An entropy bound for a polygonal well

A particle in the plane has H = −∇² + N² (ħ²/2m = 1), where N = max[|−3x − 3y|, |3x − 2y|]. Enclose its lowest energy E₀.

Bounds are rounded outwards (lower ones down, upper ones up). Percentage gaps come from the rounded numbers as printed.

Cut the polygon N ≤ 1 into triangles from the origin, which come in opposite pairs. Half of the polygon's sides are
  −3x − 3y = 1 from (−1/3, 0) to (1/15, −2/5): area 1/15, |∇N|² = 18
  3x − 2y = 1 from (1/15, −2/5) to (1/3, 0): area 1/15, |∇N|² = 13
So its area is A = 2(1/15 + 1/15) = 4/15, and |∇N|² has the mean μ = 2(6/5 + 13/15)/(4/15) = 31/2.

The logarithmic Sobolev inequality and Gibbs's principle give βE₀ ≥ 2 + ln(πβ/Z) for every β > 0, where Z = ∫exp(−βN²) = A/β. The best β makes the right side 2. The logarithmic Sobolev bound is E₀ ≥ 2√(π/A) = 2√(15π/4) = √15·√π > 6.86.

A maximum exceeds an average, so N² ≥ (1/2)(−3x − 3y)² + (1/2)(3x − 2y)² = 9x² + 3xy + 13y²/2. With that oscillator's matrix M, E₀ ≥ √(tr M + 2√det M) = √(31/2 + 2√(225/4)) = √122/2 > 5.52, which is worse.

The state exp(−aN²/2) has the energy μa + 1/a. The best width of the trial state gives E₀ ≤ 2√μ = 2√(31/2) = √62 < 7.88.

So 6.86 ≤ E₀ ≤ 7.88, a gap of 13% of the upper bound. A grid gives about 7.03 (uncertified).